The first gap of the optical superlattice −6 cos 4x + 15 cos 6x

An atom on the infinite line has H = −d²/dx² + V with V = −6 cos 4x + 15 cos 6x, of period π, in recoil units. Bound the gap between bands 1 and 2.

Bounds are rounded outwards (lower ones down, upper ones up). Percentages, and bounds on the gap for this V, come from the printed numbers.

V is even, so by Floquet theory gap n lies between the levels aₙ and bₙ that grow out of cos nx and sin nx. Here they are a₁ and b₁, of antiperiod π. Adding the amplitudes gives V ≥ v = −21.

a₁ is the lowest level among cos x, cos 3x, cos 5x, …, where
V cos x = −3 cos 3x + 4.5 cos 5x + 7.5 cos 7x
V cos 3x = −3 cos x + 7.5 cos 3x − 3 cos 7x + 7.5 cos 9x
V cos 5x = 4.5 cos x − 3 cos 9x + 7.5 cos 11x
V cos 7x = 7.5 cos x − 3 cos 3x − 3 cos 11x + 7.5 cos 13x
Twice the mean of f(H − E)g, for f and g up to cos 7x, is the matrix

  [1 − E, −3, 4.5, 7.5]
  [−3, 16.5 − E, 0, −3]
  [4.5, 0, 25 − E, 0]
  [7.5, −3, 0, 49 − E]

At E = −1.26 its pivots in Gaussian elimination (exact in sign) are 2.26, 13.8, 14.7 and −0.0431. As one is negative, min–max gives a₁ < −1.26. On the omitted waves H − E ≥ q² + v − E, where q ≥ 9 is the wave number. So the Schur complement is at least the matrix minus Σ uuᵀ/(q² + v − E), with u each wave's column of couplings. For the lower bound take E = −1.32:

omitted | u | denominator
cos 9x | (0, 7.5, −3, 0) | 81 − 21 + 1.32 = 61.32
cos 11x | (0, 0, 7.5, −3) | 121 − 21 + 1.32 = 101.32
cos 13x | (0, 0, 0, 7.5) | 169 − 21 + 1.32 = 149.32

The entries that change are
(2, 2): 17.82 − 56.25/61.32 ≈ 16.903
(2, 3): 0 + 22.5/61.32 ≈ 0.367
(3, 3): 26.32 − 9/61.32 − 56.25/101.32 ≈ 25.618
(3, 4): 0 + 22.5/101.32 ≈ 0.222
(4, 4): 50.32 − 9/101.32 − 56.25/149.32 ≈ 49.854

The pivots become 2.32, 13.0, 14.0 and 0.195. As none is negative, a₁ ≥ −1.32.

b₁ is the lowest level among sin x, sin 3x, sin 5x, …, where
V sin x = 3 sin 3x − 10.5 sin 5x + 7.5 sin 7x
V sin 3x = 3 sin x − 7.5 sin 3x − 3 sin 7x + 7.5 sin 9x
V sin 5x = −10.5 sin x − 3 sin 9x + 7.5 sin 11x
V sin 7x = 7.5 sin x − 3 sin 3x − 3 sin 11x + 7.5 sin 13x
Up to sin 7x the matrix is

  [1 − E, 3, −10.5, 7.5]
  [3, 1.5 − E, 0, −3]
  [−10.5, 0, 25 − E, 0]
  [7.5, −3, 0, 49 − E]

At E = −5.39 its pivots are 6.39, 5.48, 8.70 and −0.181. As one is negative, b₁ < −5.39. For the lower bound take E = −5.74:

omitted | u | denominator
sin 9x | (0, 7.5, −3, 0) | 81 − 21 + 5.74 = 65.74
sin 11x | (0, 0, 7.5, −3) | 121 − 21 + 5.74 = 105.74
sin 13x | (0, 0, 0, 7.5) | 169 − 21 + 5.74 = 153.74

The entries that change are
(2, 2): 7.24 − 56.25/65.74 ≈ 6.38436
(2, 3): 0 + 22.5/65.74 ≈ 0.34226
(3, 3): 30.74 − 9/65.74 − 56.25/105.74 ≈ 30.07113
(3, 4): 0 + 22.5/105.74 ≈ 0.21279
(4, 4): 54.74 − 9/105.74 − 56.25/153.74 ≈ 54.28901

The pivots become 6.74, 5.05, 8.73 and 0.0745. As none is negative, b₁ ≥ −5.74.

So 4.07 ≤ a₁ − b₁ ≤ 4.48. With other numbers of waves in each sector:

waves | b₁ | a₁ | uncertainty/gap | time
1 | [−14, 2] | [−13, 2] | 711% | 3 ms
2 | [−9.8, −1.7] | [−3.7, 0.5] | 282% | 2 ms
3 | [−6.4, −4.3] | [−2.0, −0.3] | 87% | 2 ms
4 | [−5.74, −5.39] | [−1.317, −1.260] | 9.3% | 2 ms
5 | [−5.672, −5.597] | [−1.305, −1.291] | 2.0% | 2 ms
6 | [−5.662, −5.651] | [−1.3035, −1.2972] | 0.40% | 2 ms
7 | [−5.6604, −5.6593] | [−1.30271, −1.30255] | 0.029% | 2 ms
8 | [−5.66028, −5.66014] | [−1.3026913, −1.3026816] | 0.0034% | 2 ms
9 | [−5.660264, −5.660253] | [−1.3026910, −1.3026861] | 0.00036% | 3 ms

The gap therefore lies in [4.3575620, 4.3575779]. Against a₁ ≈ −1.3027, the upper bound from four waves, −1.2607, is 0.0420 too high and the lower one, −1.3165, is 0.0138 too low. Using the smallest denominator throughout would leave it 0.0287 too low. Aronszajn's projection of V − v on the same waves leaves it 0.0113 too low.

A band's Wannier function is centred on x = 0 if its two edges have the same parity, and on π/2 otherwise (Kohn, Zak). Certified with up to 24 waves, and rounded outwards:

band | bottom | top | centre
1 | a₀ ≥ −5.686 | b₁ ≤ −5.660 | π/2
2 | a₁ ≥ −1.303 | a₂ ≤ −1.102 | 0
3 | b₂ ≥ 2.003 | b₃ ≤ 2.326 | 0

Changing one amplitude:

amplitude of cos 6x | a₁ − b₁
−15 | [−4.36, −4.35]
0 | 0, as the period shortens
7.5 | [2.46, 2.47]
15 | [4.35, 4.36]
30 | [6.35, 6.36]
45 | [7.17, 7.18]